Spectral gap of a quantum graph with ten vertices and ten wires

The wires are AE, AH, CE of length 1; BC, BD, CF of length 2; AB, DG, DI, EJ of length 3. The Hamiltonian is −d²/dx², with ψ continuous and outgoing slopes that add up to zero at each vertex, so λ₁ = 0. Bound the gap λ₂. Does deleting a wire raise it or lower it?

Bounds are rounded outwards (lower ones down, upper ones up). Percentages and ratios come from the printed bounds.

Cutting AH, BD, CF, DG, DI or EJ disconnects the graph, so rearrangement compares it only with an interval of the same length 21 (Nicaise): λ₂ ≥ π²/441 ≥ 0.0223.

From above, take ψ linear on each wire, with A = −6, B = 0, C = −6, D = 9, E = −7, F = −6, G = 12, H = −6, I = 12, J = −9.

wire | ℓ | ∫ψ′² | ∫ψ | ∫ψ²
AB | 3 | 12 | −9 | 36
AE | 1 | 1 | −13/2 | 127/3
AH | 1 | 0 | −6 | 36
BC | 2 | 18 | −6 | 24
BD | 2 | 81/2 | 9 | 54
CE | 1 | 1 | −13/2 | 127/3
CF | 2 | 0 | −12 | 72
DG | 3 | 3 | 63/2 | 333
DI | 3 | 3 | 63/2 | 333
EJ | 3 | 4/3 | −24 | 193
all | 21 | 479/6 | 2 | 3497/3

With its mean removed, λ₂ ≤ (479/6)/(3497/3 − 2²/21) = 3353/48950 ≤ 0.06850.

On all such functions, ∫ψ′² − 0.066∫ψ² has the diagonal (2.223, 1.179, 1.89, 0.9907, 2.223, 0.456, 0.2673, 0.978, 0.2673, 0.2673) and the off-diagonals −1.011 for ℓ = 1, −0.522 for ℓ = 2 and −0.3663 for ℓ = 3. Of its pivots 2.22, 1.12, 1.65, 0.711, 0.939, 0.135, 0.0048, −17.5, 0.237, 0.019, one is negative, so these functions' gap exceeds 0.066. The rest of a general ψ vanishes at the vertices, adds its energy without a cross term, and costs at least π²/9. By Cauchy–Schwarz, 1/λ₂ ≤ 1/0.066 + 9/π², so λ₂ ≥ 0.06225. Dividing the wires into equal elements, the same two arguments give:

length | nodes | lower | upper | width/upper | time
1 | 21 | 0.06470 | 0.06514 | 0.68% | 2 ms
1/2 | 42 | 0.06476 | 0.06487 | 0.17% | 3 ms
1/4 | 84 | 0.064776 | 0.064804 | 0.043% | 7 ms
1/8 | 168 | 0.0647803 | 0.0647871 | 0.010% | 20 ms

On a wire of length ℓ, a solution of energy k² is fixed by its end values, which allows an exact count. The number of levels below k² is Σ⌊kℓ/π⌋ plus the number of negative Gaussian pivots of the vertex matrix with diagonal Σ cot kℓ and off-diagonals −1/sin kℓ.

Here every kℓ is below π, so only the pivots count.

k | pivots, A to J | count
0.25452 | 8.73, 4.39, 6.47, 2.78, 3.68, 0.527, −0.0098, 137, 0.911, 6.3×10⁻⁵ | 1
0.25453 | 8.73, 4.39, 6.47, 2.78, 3.68, 0.527, −0.0099, 136, 0.911, −0.00021 | 2

The count alone gives 0.0647804 ≤ λ₂ ≤ 0.0647856, and its lower bound is 2.9 times the first one.

Deleting a wire removes both a connection and some length. The same count is repeated for each wire that lies on a loop.

deleted | trial ψ at its vertices | new λ₂ ≥ | new λ₂ ≤ | change of midpoint
AB | −6, 0 | 0.051665 | 0.051666 | −20%
BC | 0, −6 | 0.041012 | 0.041013 | −37%
AE | −6, −7 | 0.059175 | 0.059176 | −8.7%
CE | −6, −7 | 0.051138 | 0.051139 | −21%

Among these, the largest fall is 37%, for BC.